The best order of 7 unequal inverse-square repellers in a quartic well

7 classical particles move on the x axis: 2 of kind A (charge q = 1, trap energy 0.25x⁴), 1 of kind B (charge q = 2, trap energy 0.5x⁴), 2 of kind C (charge q = 4, trap energy x⁴) and 2 of kind D (charge q = 6, trap energy 1.5x⁴). A pair at distance r adds qq′/r². Find the order in the ground state, and enclose its energy E₀.

Bounds, including the cost of other orders, are rounded outwards (lower ones down, upper ones up), and the closest rival's energy down and its slack up. Percentages come from the printed bounds.

In a fixed order each pair energy is convex in x′ − x, so it lies above its tangent at trial positions, a constant force 2qq′/r³. The particles then decouple. With G the net force on one from the others, minimizing qx⁴/4 − Gx gives E ≥ E_trial − Σ [qx⁴/4 − Gx + ¾(G⁴/q)^(1/3)] for that whole order. Take ABDCDCA at −2.768, −2.15, −1.255, −0.191, 0.883, 1.935, 2.708. For each later particle, a row gives the distance, the pair energy and the force on that particle.
A₁ | 0.618, 5.237, 16.947 | 1.513, 2.621, 3.465 | 2.577, 0.602, 0.467 | 3.651, 0.45, 0.247 | 4.703, 0.181, 0.077 | 5.476, 0.033, 0.012
B₂ | 0.895, 14.981, 33.477 | 1.959, 2.085, 2.128 | 3.033, 1.304, 0.86 | 4.085, 0.479, 0.235 | 4.858, 0.085, 0.035
D₃ | 1.064, 21.2, 39.849 | 2.138, 7.876, 7.367 | 3.19, 2.358, 1.479 | 3.963, 0.382, 0.193
C₄ | 1.074, 20.807, 38.746 | 2.126, 3.54, 3.33 | 2.899, 0.476, 0.328
D₅ | 1.052, 21.686, 41.228 | 1.825, 1.801, 1.974
C₆ | 0.773, 6.694, 17.32
particle | G | qx³ | slack
A₁ | −21.215 | −21.208 | 1.1×10⁻⁶
B₂ | −19.788 | −19.877 | 0.00014
D₃ | −11.946 | −11.86 | 0.00013
C₄ | 0.04 | −0.028 | 0.015
D₅ | 4.018 | 4.131 | 0.00046
C₆ | 29.029 | 28.98 | 2.6×10⁻⁵
A₇ | 19.862 | 19.858 | 2.8×10⁻⁷
The rows' pair energies sum to 9.124 + 18.934 + 31.816 + 24.823 + 23.487 + 6.694, and the trap adds 57.457. The minimum for ABDCDCA is therefore in [172.319, 172.336].

trial for ABDCDCA | lower | upper | gap/E₀
equal spacing 0.9 from −2.8, matched to the equilibrium | 126 | 186 | 35%
equilibrium rounded to 0.1 | 137 | 174 | 21%
equilibrium rounded to 0.01 | 171.95 | 172.35 | 0.23%
equilibrium rounded to 0.001 | 172.319 | 172.336 | 0.0099%

The closest rival, ABDCCDA, taken at −2.778, −2.162, −1.272, −0.22, 0.728, 1.776, 2.663, has the unbalanced forces 0.01, 0.004, −0.062, 0.003, 0.059, −0.005, −0.006, so it can't go below its energy less its slack, 172.587 − 0.001 = 172.586. Certifying all 318 orders (up to reflection) at their equilibria, in interval arithmetic, took 0.6 s. The table has the lowest 14 and the highest two.
rank | order | spacings | E, at least
1 | ABDCDCA | 0.62, 0.89, 1.06, 1.07, 1.05, 0.77 | 172.3356
2 | ABDCCDA | 0.62, 0.89, 1.05, 0.95, 1.05, 0.89 | 172.587
3 | ACDBDCA | 0.77, 1.05, 0.90, 0.90, 1.05, 0.77 | 172.667
4 | AADCCDB | 0.51, 0.78, 1.05, 0.95, 1.05, 0.95 | 172.901
5 | ABDDCCA | 0.62, 0.90, 1.19, 1.07, 0.94, 0.77 | 173.019
6 | ACDBCDA | 0.77, 1.04, 0.88, 0.78, 1.04, 0.88 | 173.242
7 | AADCDCB | 0.51, 0.79, 1.06, 1.07, 1.05, 0.83 | 173.250
8 | ABCDDCA | 0.61, 0.79, 1.05, 1.20, 1.06, 0.77 | 173.44
9 | ABCDCDA | 0.61, 0.78, 1.04, 1.07, 1.05, 0.89 | 173.44
10 | ACDCBDA | 0.77, 1.04, 1.05, 0.78, 0.87, 0.88 | 173.50
11 | AACDCDB | 0.50, 0.68, 1.04, 1.07, 1.06, 0.95 | 173.62
12 | ACDADCB | 0.77, 1.05, 0.78, 0.78, 1.04, 0.83 | 173.65
13 | ABCCDDA | 0.61, 0.78, 0.93, 1.07, 1.18, 0.89 | 173.65
14 | ACDACDB | 0.77, 1.04, 0.76, 0.67, 1.04, 0.95 | 173.68
317 | DBAACCD | 0.83, 0.49, 0.40, 0.61, 0.89, 1.01 | 187.31
318 | DCAABCD | 1.00, 0.60, 0.40, 0.49, 0.72, 1.00 | 187.33
The first equilibrium's energy is at most 172.3357. So 172.3356 ≤ E₀ ≤ 172.3357, and the ground state is ABDCDCA. Any inequivalent order costs at least 0.25 more, about 0.15% of E₀.